Classical Heisenberg spins on the bcc lattice, with J₁, J₂, J₃ and J₅

The infinite bcc lattice consists of the integer points (x, y, z) with all three coordinates even or all odd, with metric R² = x² + y² + z². Each site has a classical unit vector S in three dimensions, and H = Σ J Sᵢ·Sⱼ, counting each pair once, with couplings labelled by symmetry class.

class | R² | example | pairs per site
1 | 3 | (0,0,0) to (1,1,1) | 4
2 | 4 | (0,0,0) to (2,0,0) | 3
3 | 8 | (0,0,0) to (2,2,0) | 6
5 | 12 | (0,0,0) to (2,2,2) | 4

Bound the ground-state energy per site, E₀, for (J₁, J₂, J₃, J₅) = (−5, 1, 1, 2), (10, 8, 3, 2), (5, 2, 1, 1) and (−8, 4, 2, 1).

Decimal bounds are rounded outwards (lower ones down, upper ones up). The field that saturates the spins is rounded up, and gaps come from the printed bounds.

The Luttinger–Tisza method relaxes |S| = 1 on every site to ⟨|S|²⟩ = 1 on average. The energy is then a quadratic form in Fourier modes, so E₀ ≥ min λ(k), where λ is Λ = ½ Σ J e^(ik·r), summed over the separations r. Here k·r = ux + vy + wz.
Λ = 4J₁ cos u cos v cos w + J₂(cos 2u + cos 2v + cos 2w) + 2J₃(cos 2u cos 2v + cos 2u cos 2w + cos 2v cos 2w) + 4J₅ cos 2u cos 2v cos 2w

Symmetric points of the zone give:
k₁ = (0°, 0°, 0°): 4J₁ + 3J₂ + 6J₃ + 4J₅
k₂ = (180°, 0°, 0°): 3J₂ + 6J₃ + 4J₅ − 4J₁
k₃ = (90°, 90°, 0°): 4J₅ − J₂ − 2J₃
k₄ = (90°, 90°, 90°): 6J₃ − 3J₂ − 4J₅

For (−5, 1, 1, 2), in terms of each class's mean C = ⟨Sᵢ·Sⱼ⟩, the energy per site is E = −20C₁ + 3C₂ + 6C₃ + 8C₅ ≥ −37. A squared sum of the spins a, b, c, … of a cluster is never negative, and averaging it over the cluster's symmetry images constrains these means. Brackets give the classes of its pairs. Elaborate squares can do better than simple ones, but are listed only where they match the best bound from λ.
On the straight row a (0,0,0), b (1,1,1), c (2,2,2) [ab, bc in class 1; ac in 5], L₁ = ⟨|a − b + c|²⟩ = 3 − 4C₁ + 2C₅ ≥ 0.
On the 4-site cluster a (0,0,0), b (2,2,0), c (1,1,1), d (0,0,2) [ac, bc, cd in 1; ad in 2; ab in 3; bd in 5], ⟨|a + b − c + d|²⟩ = 4 − 6C₁ + 2C₂ + 2C₃ + 2C₅, so L₂ = 2 − 3C₁ + C₂ + C₃ + C₅ ≥ 0.
On the centred tetrahedron a (0,0,0), b (2,2,0), c (1,1,1), d (2,0,2), e (0,2,2) [ac, bc, cd, ce in 1; ab, ad, ae, bd, be, de in 3], L₃ = ⟨|a + b − c + d + e|²⟩ = 5 − 8C₁ + 12C₃ ≥ 0.
On the rectangle a (0,0,0), b (2,2,0), c (0,0,2), d (2,2,2) [ac, bd in 2; ab, cd in 3; ad, bc in 5], ⟨|a + b + c + d|²⟩ = 4 + 4C₂ + 4C₃ + 4C₅, so L₄ = 1 + C₂ + C₃ + C₅ ≥ 0. So E + 173/12 = (5/2)L₁ + (8/3)L₂ + (1/4)L₃ + (1/3)L₄ ≥ 0.
In floating point, λ = −3, 37, 5, −5 at the symmetric points. A numerical search suggests the line k = (q, 0, 0). Along it, with t = cos q, λ = 26t² − 20t − 9, which is least at t = 5/13, where it is −167/13. The least found is −12.8462, at k = (67.4°, 0°, 0°). A grid of N steps along each reciprocal period misses at most B(2π/N)²/8, where B sums bounds on Λ's second derivatives in those phases. With B = 108, the grids N = 8, 64, 8192 (refined only where needed, in interval arithmetic) have the least λ = −11.0711, −12.8461, −12.84615, and so prove E₀ ≥ −19.4, −12.98, −12.8462, in 0.2 s.
Coplanar spins at azimuth k·r on the site at r, with k = (67.4°, 0°, 0°), all at polar angle 90° (as whenever none is given), have C = (0.38430, 0.43179, −0.13642, −0.70463) and E ≤ −12.8461. So −12.8462 ≤ E₀ ≤ −12.8461. Relative to the size of the upper bound, the gaps were 188% (bonds), 12% (squares) and 0.00078% (Luttinger–Tisza, all from the grid and rounding). The lower bound used only ⟨|S|²⟩ = 1, so it holds for every mode. The uniform mode has eigenvalue −3, so at magnetization M, E ≥ −12.8462 + 9.8462M², and a field h ≥ 19.70, which adds −hM, saturates the spins.

For (10, 8, 3, 2), E = 40C₁ + 24C₂ + 18C₃ + 8C₅ ≥ −90.
On a (0,0,0), b (2,2,0), c (1,1,1), d (0,0,2), e (2,2,2) [ac, bc, cd, ce in 1; ad, be in 2; ab, de in 3; ae, bd in 5], ⟨|a + b + 2c + d + e|²⟩ = 8 + 16C₁ + 4C₂ + 4C₃ + 4C₅, so L₅ = 2 + 4C₁ + C₂ + C₃ + C₅ ≥ 0.
On the octahedron a (1,1,−1), b (0,0,0), c (2,0,0), d (0,2,0), e (2,2,0), f (1,1,1) [ab, ac, ad, ae, bf, cf, df, ef in 1; af, bc, bd, ce, de in 2; be, cd in 3], ⟨|a + b + c + d + e + f|²⟩ = 6 + 16C₁ + 10C₂ + 4C₃, so L₆ = 3 + 8C₁ + 5C₂ + 2C₃ ≥ 0.
On the sites of L₃, ⟨|a + b + 2c + d + e|²⟩ = 8 + 16C₁ + 12C₃, so L₇ = 2 + 4C₁ + 3C₃ ≥ 0.
On a (0,0,0), b (0,2,0), c (2,2,0), d (1,1,1), e (0,0,2), f (2,0,2) [ad, bd, cd, de, df in 1; ab, ae, bc, ef in 2; ac, af, be, cf in 3; bf, ce in 5], ⟨|a + b + c + d + e + f|²⟩ = 6 + 10C₁ + 8C₂ + 8C₃ + 4C₅, so L₈ = 3 + 5C₁ + 4C₂ + 4C₃ + 2C₅ ≥ 0. So E + 252/13 = (88/39)L₅ + (80/39)L₆ + (2/39)L₇ + (112/39)L₈ ≥ 0.
Here λ = 90, 10, −6, −14 at the symmetric points. A numerical search suggests the line k = (180° − q, q, q). Along it, with t = cos q, λ = 64t⁶ − 24t⁴ − 40t³ + 24t² − 14, which is least at t = 0.6608. The least found is −14.3096, at k = (131.4°, 48.6°, 48.6°). With B = 228, the grids N = 8, 64, 8192 have the least λ = −14.1421, −14.3011, −14.30956, and so prove E₀ ≥ −31.8, −14.58, −14.3096, in 0.9 s.
Coplanar spins with k = (131.4°, 48.6°, 48.6°) have C = (−0.289214, −0.125333, 0.015708, −0.001969) and E ≤ −14.3095. So −14.3096 ≤ E₀ ≤ −14.3095. The gaps were 529% (bonds), 35% (squares) and 0.00070% (Luttinger–Tisza, all from the grid and rounding).

For (5, 2, 1, 1), E = 20C₁ + 6C₂ + 6C₃ + 4C₅ ≥ −36.
On the sites of L₁, L₉ = ⟨|a + b + c|²⟩ = 3 + 4C₁ + 2C₅ ≥ 0.
On a (0,0,0), b (0,2,0), c (2,2,0), d (1,1,1), e (0,0,2), f (2,0,2), g (2,2,2) [ad, bd, cd, de, df, dg in 1; ab, ae, bc, cg, ef, fg in 2; ac, af, be, bg, cf, eg in 3; ag, bf, ce in 5], ⟨|a + b + c + 3d + e + f + g|²⟩ = 15 + 36C₁ + 12C₂ + 12C₃ + 6C₅, so L₁₀ = 5 + 12C₁ + 4C₂ + 4C₃ + 2C₅ ≥ 0. So E + 9 = (1/2)L₉ + (3/2)L₁₀ ≥ 0.
Here λ = 36, −4, 0, −4 at the symmetric points. A numerical search suggests the line k = (q, 0, 0). Along it, with t = cos q, λ = 20t² + 20t − 4, which is least at t = −1/2, where it is −9. The least found is −9, at k = (120°, 0°, 0°).
Coplanar spins with k = (120°, 0°, 0°) have C = (−1/2, 1/2, 0, −1/2) and E = −9. So E₀ = −9. The gaps were 300% (bonds) and 0 (squares).

For (−8, 4, 2, 1), E = −32C₁ + 12C₂ + 12C₃ + 4C₅ ≥ −60.
On a (0,0,0), b (2,0,0), c (0,2,0), d (2,2,0), e (1,1,1), f (0,0,2), g (2,0,2), k (0,2,2), l (2,2,2) [ae, be, ce, de, ef, eg, ek, el in 1; ab, ac, af, bd, bg, cd, ck, dl, fg, fk, gl, kl in 2; ad, ag, ak, bc, bf, bl, cf, cl, dg, dk, fl, gk in 3; al, bk, cg, df in 5], ⟨|a + b + c + d − 4e + f + g + k + l|²⟩ = 24 − 64C₁ + 24C₂ + 24C₃ + 8C₅, so L₁₁ = 3 − 8C₁ + 3C₂ + 3C₃ + C₅ ≥ 0. So E + 12 = 4L₁₁ ≥ 0.
Here λ = −4, 60, −4, −4 at the symmetric points. The least found is −12, at k = (45°, 45°, 0°).
Coplanar spins with k = (0°, 60°, 0°) have C = (1/2, 1/2, 0, −1/2) and E = −12. So E₀ = −12. The gaps were 400% (bonds) and 0 (squares).